How much charge puts LiH³⁺'s 5gγ level at −2/9?

An electron in ℝ³ has H = −½Δ − λ(3/r_A + 1/r_B) in atomic units, with A and B fixed 6 apart. 5gγ is the lowest level with axial angular momentum 4. We enclose the coupling λ at which its energy is −2/9.

Bounds are rounded outwards (lower ones down, upper ones up), and the denominator ⟨P·WP⟩ is rounded down. Gaps come from the printed bounds.

Put ξ = (r_A+r_B)/6, η = (r_B−r_A)/6 and ψ = (x+iy)⁴e^(−2ξ)P(ξ,η), with AB along z. Times 2r_Ar_B, the equation becomes LP = λWP, with W = 24ξ + 12η ≥ 12 and
LP = −(ξ²−1)(P_ξξ − 4P_ξ) − 10ξ(P_ξ − 2P) − (1−η²)(P_ηη − 4P) + 10ηP_η.
L is symmetric for the weight [(ξ²−1)(1−η²)]⁴e^(−4ξ), under which ξ and η are independent, with ⟨ξ⟩ = 23029/8564, ⟨ξ²⟩ = 132273/17128, ⟨η²⟩ = 1/11, ⟨η⁴⟩ = 3/143, ⟨η⁶⟩ = 1/143 and ⟨η⁸⟩ = 7/2431.

λ is the lowest eigenvalue of this problem, and Temple's bound needs a floor ρ under the second. The values of 1/λ are the eigenvalues of the attraction relative to −½Δ + 2/9. For one charge Z they are (3/2)Z times 1/5 (once), 1/6, 1/7, …, from hydrogen's levels at m = 4. By Weyl's inequality, the sum's second is at most A's second plus B's first. So 1/λ₂ ≤ (9/2)(1/6) + (3/2)(1/5), and ρ = 20/21 will do. Adding the two top ones already gives λ ≥ 5/6.

L acts as
L(1) = 4 + 20ξ − 4η²,
L(η) = 14η + 20ξη − 4η³,
L(η²) = −2 + 26η² + 20ξη² − 4η⁴,
so P = 2 + 2η + η² has LP = 6 + 40ξ + 28η + 40ξη + 18η² + 20ξη² − 8η³ − 4η⁴ and WP = 48ξ + 24η + 48ξη + 24η² + 24ξη² + 12η³.
Then ⟨P·LP⟩/⟨P·WP⟩ ≈ 276.121/316.172, the mean, is between 0.8733 and 0.8734, so λ ≤ 0.8734. The residual f = LP − 0.87WP is
6 − 1.76ξ + 7.12η − 1.76ξη − 2.88η² − 0.88ξη² − 18.44η³ − 4η⁴.
Averaged over η, f² is about 33.710 − 21.624ξ + 3.6770ξ², and its exact coefficients give ⟨f²⟩ ≤ 3.96. The variance is at most ⟨f²/W⟩/⟨P·WP⟩, and W ≥ 12 puts that under 3.96/(12×316.172) ≤ 0.00105. Temple's bound, mean − variance/(ρ − mean), is λ ≥ 0.8733 − 0.00105/(20/21 − 0.8734) ≥ 0.860.

Goerisch's device recovers what W ≥ 12 wastes: for any polynomial w, ⟨f²/W⟩ ≤ 2⟨fw⟩ − ⟨Ww²⟩ + ⟨(f−Ww)²⟩/12. From 0.330 at w = 0, the best w of degrees (0,1) in ξ and η gives 0.293 (λ ≥ 0.8615), (1,2) gives 0.125 (λ ≥ 0.8682), (1,4) gives 0.0822 (λ ≥ 0.8700), (2,6) gives 0.0690 (λ ≥ 0.8705) and (4,8) gives 0.0668 (λ ≥ 0.8706).

At w = 0, dropping any term but the 2 from 2 + 2η + η² leaves [0.617, 0.890] without 2η and [0.827, 0.875] without η².

Lehmann's method maximizes Temple's bound over all P of given degrees in ξ and η, still with ρ = 20/21. The small w has the same degrees as P, and the large w, which the gap refers to, one more in ξ and two more in η. Each row raises whichever degree turns out to help more.
degrees | λ ≥ (small w) | λ ≥ (large w) | λ ≤ | gap/λ | time
(0,0) | 0.657 | 0.839 | 0.890 | 5.8% | 1 ms
(0,1) | 0.8421 | 0.8657 | 0.8748 | 1.0% | 2 ms
(0,2) | 0.8635 | 0.8704 | 0.8731 | 0.31% | 3 ms
(1,2) | 0.87007 | 0.87173 | 0.87251 | 0.089% | 7 ms
(1,3) | 0.87192 | 0.87225 | 0.87240 | 0.017% | 10 ms
(2,3) | 0.872191 | 0.872334 | 0.872387 | 0.0061% | 30 ms
(2,4) | 0.872343 | 0.872369 | 0.872383 | 0.0016% | 40 ms
(3,4) | 0.8723708 | 0.8723784 | 0.8723815 | 0.00036% | 70 ms
(3,5) | 0.8723770 | 0.8723798 | 0.8723814 | 0.00018% | 0.1 s

By scaling, charges 3 and 1 at the distance 6λ have the energy (−2/9)/λ². By the virial theorem, distance times energy falls as they part, so LiH³⁺ at 6 has 5gγ below (−2/9)/0.872382 ≤ −0.2547.